Building the Kantorovich potential of four electrons on 7 sites of a simple cubic lattice

A finite lattice model has four electrons, at most one per site. The sites are A (0,0,0), B (0,1,0), C (1,1,0), D (0,2,0), E (0,1,1), F (0,1,2), G (0,1,3). The softened Coulomb pair energy 200/√(r² + 1) is rounded to w = 141, 115, 89, 82, 63, 60 at squared distances r² = 1, 2, 4, 5, 9, 10. The mean occupations are ρ = A 0.9, B 0.9, C 0.6, D 0.5, E 0.6, F 0.3, G 0.2. A plan is a mixture of configurations (lists of occupied sites) with these means, and V is the least mean repulsion of any plan. No quantum state with these occupations has less.

The pair energies are
    B   C   D   E   F   G
A 141 115  89 115  82  60
B     141 141 141  89  63
C         115 115  82  60
D             115  82  60
E                 141  89
F                     141

Given any potential u on the sites, call a configuration's repulsion minus its sum of u its net energy. If c is the lowest of the 35 net energies, averaging gives V ≥ c + Σ u_i ρ_i. Start from the Hartree potential Σ_{j≠i} w_ij ρ_j, rounded: u = A 346, B 406, C 394, D 382, E 417, F 357, G 272. The lowest is ACDF, with c = 565 − 346 − 394 − 382 − 357 = −914, so V ≥ −914 + 1515.9 = 601.9.

If every lowest configuration has at most k electrons in a set S, but ρ(S) > k, raising u on S by δ gains δ(ρ(S) − k), until a fuller configuration ties. Each step scans many sets for an S with a large gain. It lists the configurations that are lowest, then one that ties with them soonest and its present net energy.
1. S = AB has ρ = 1.8 but gets 1 from ACDF. ABDF has 2 there, at 624 − 346 − 406 − 382 − 357 = −867, so δ = 47. Now u = (393, 453, 394, 382, 417, 357, 272), c = −961, V ≥ 639.5.
2. S = ABCDE has ρ = 3.5 but gets 3 from ABDF, ACDF. ACDE has 4 there, at 664 − 393 − 394 − 382 − 417 = −922, so δ = 39. Now u = (432, 492, 433, 421, 456, 357, 272), c = −1078, V ≥ 659.
3. S = BEG has ρ = 1.7 but gets at most 1 from ABDF, ACDE, ACDF. ABDG has 2 there, at 554 − 432 − 492 − 421 − 272 = −1063, so δ = 15. Now u = (432, 507, 433, 421, 471, 357, 287), c = −1093, V ≥ 669.5.
4. S = ABC has ρ = 2.4 but gets 2 from ABDF, ABDG, ACDE. ABCF has 3 there, at 650 − 432 − 507 − 433 − 357 = −1079, so δ = 14. Now u = (446, 521, 447, 421, 471, 357, 287), c = −1121, V ≥ 675.1.
5. S = BE has ρ = 1.5 but gets 1 from ABCF, ABCG, ABDF, ABDG, ACDE. ABCE has 2 there, at 768 − 446 − 521 − 447 − 471 = −1117, so δ = 4. Now u = (446, 525, 447, 421, 475, 357, 287), c = −1125, V ≥ 677.1.

The lowest configurations can now be mixed into ρ, and such a plan attains the bound:
probability | configuration | repulsion | sum of u
0.4 | ABDE | 141 + 89 + 115 + 141 + 141 + 115 = 742 | 1867
0.3 | ABCF | 141 + 115 + 82 + 141 + 89 + 82 = 650 | 1775
0.1 | ABCG | 141 + 115 + 60 + 141 + 63 + 60 = 580 | 1705
0.1 | ACDE | 115 + 89 + 115 + 115 + 115 + 115 = 664 | 1789
0.1 | BCEG | 141 + 141 + 63 + 115 + 60 + 89 = 609 | 1734
Hence V = 0.4·742 + 0.3·650 + 0.1·580 + 0.1·664 + 0.1·609 = 677.1, which is 80.58 below the mean field, Σ_{i<j} w_ij ρ_i ρ_j = 757.68. Relative to that 80.58, the gap was 93% initially, 47% after step 1, 9.4% after step 3 and 2.5% after step 4.